Closed-walk bounds for the Γ-matrix Kitaev model on the bilayer Shastry–Sutherland lattice, K = (1, 1, 1)

Eight-level systems, each with seven anticommuting Hermitian matrices Γ that square to 1, sit on the infinite bilayer Shastry–Sutherland lattice. Its 2D cell has eight sites (A1 to A8), and A2(0,1) is A2 shifted by (0,1) cells. Each cell's 24 bonds form three symmetry classes:
class 1, K₁ = 1: A1–A2, A1–A2(0,1), A1–A3, A1–A3(−1,0), A2–A4, A2–A4(−1,0), A3–A4, A3–A4(0,1), A5–A6, A5–A6(1,0), A5–A8, A5–A8(0,−1), A6–A7, A6–A7(0,−1), A7–A8, A7–A8(−1,0) (in a layer, making separate nets)
class 2, K₂ = 1: A1–A4(−1,1), A2–A3, A5–A7(1,−1), A6–A8 (in a layer, making dimers)
class 3, K₃ = 1: A1–A7, A2–A6, A3–A8, A4–A5 (rungs, making dimers)
A site uses a different Γ for each of its bonds in H = Σ K ΓᵢΓⱼ. Bound the ground-state energy per site, e, without assuming a flux sector.

Bounds are rounded outwards (lower ones down, upper ones up), and any percentage after “over” down. Gaps come from the printed bounds.

Kitaev's mapping turns H into free Majorana fermions with conserved bond signs uᵢⱼ = −uⱼᵢ = ±1. For the best signs, e = −⟨|ε|⟩/2, averaged over the eigenvalues ε of Mᵢⱼ = iKuᵢⱼ. Row sums show |ε| ≤ 6. The moments μₙ = ⟨εⁿ⟩ count closed walks, and odd loops cancel against their reverses. Let w₁, w₂, w₃, w₄ be the mean product of iu around these loops, from −1 (π flux) to 1:
w₁: A1–A2–A6–A7, eight squares a cell
w₂: A1–A2–A4(−1,0)–A3(−1,0), four squares a cell
w₃: A1–A2–A4–A3, four squares a cell
w₄: A2–A3–A8–A6, two squares a cell
With ΣK² = 6 at A1,
  μ₂ = 6
  μ₄ = 66 + 8w₁ + 4w₂ + 4w₃ + 2w₄
  μ₆ = 870 + 240w₁ + 120w₂ + 114w₃ + 60w₄ + 192v
where −1 ≤ v ≤ 1 averages the 128 further loops a cell that 6 steps can trace.

Cauchy–Schwarz gives e ≥ −√μ₂/2 ≥ −1.2248. An even polynomial that touches t = |ε| from above at 2 and 4 uses more:
  2816 + 1200t² − 48t⁴ + t⁶ − 3456t = (t − 2)²(t − 4)²(44 + 12t + t²) ≥ 0.
Averaging gives 3456⟨|ε|⟩ ≤ 7718 − 144w₁ − 72w₂ − 78w₃ − 36w₄ + 192v, which is at most 8240, at w₁ = −1, w₂ = −1, w₃ = −1, w₄ = −1 and v = 1. So e ≥ −515/432 > −1.1922.

For a trial sector, take u = 1 along each bond as listed, but −1 on A3–A4, A3–A4(0,1) and A3–A8, repeated in every cell. Then w₁ = −1, w₂ = −1, w₃ = −1 and w₄ = −1, and this sector has μ₄ = 48 and μ₆ = 480. Hölder's inequality gives e ≤ −√(μ₂³/μ₄)/2 ≤ −1.0606, and polynomials under |ε| of degree 8 and 60 give −1.1642 and −1.1802. An uncertified band sum is −1.1802.

Any even polynomial above |ε| on [0, 6] bounds e from below once every loop is given its worst flux. A linear program picks one of each degree, and Sturm's theorem checks it. The last two columns describe the uncertified optimum, and like the gap they use the loop relations.
degree | loop types | e ≥ | with loop relations | relative gap to −1.1802 | touches at t | w₁, w₂, w₃, w₄
2 | 0 | −1.2248 | −1.2248 | 3.8% | 2.4 | –
4 | 4 | −1.2072 | −1.2072 | 2.3% | 2.4, 6.0 | −1, −1, −1, −1
6 | 18 | −1.1912 | −1.1831 | 0.25% | 2.0, 3.5 | −1, −1, −1, −1
8 | 129 | −1.1912 | −1.1823 | 0.18% | 2.0, 3.4, 6.0 | −1, −1, −1, −1
The 1594 loop relations at degree 8 are among the linear inequalities that follow when two loops' signs fix that of a third.

The best lower bound is the table's entry for degree 8 with loop relations, from a separate polynomial that isn't printed. So −1.1823 ≤ e ≤ −1.1802. At degree 8 with the loop relations, w₁ ≥ −0.93 would force e ≥ −1.1800, so over 96% of those squares have π flux; and w₂ ≥ −0.88 would force e ≥ −1.1800, so over 94% of those squares have π flux; and w₃ ≥ −0.89 would force e ≥ −1.1801, so over 94% of those squares have π flux. Only w₁, w₂ and w₃ were tested in this way.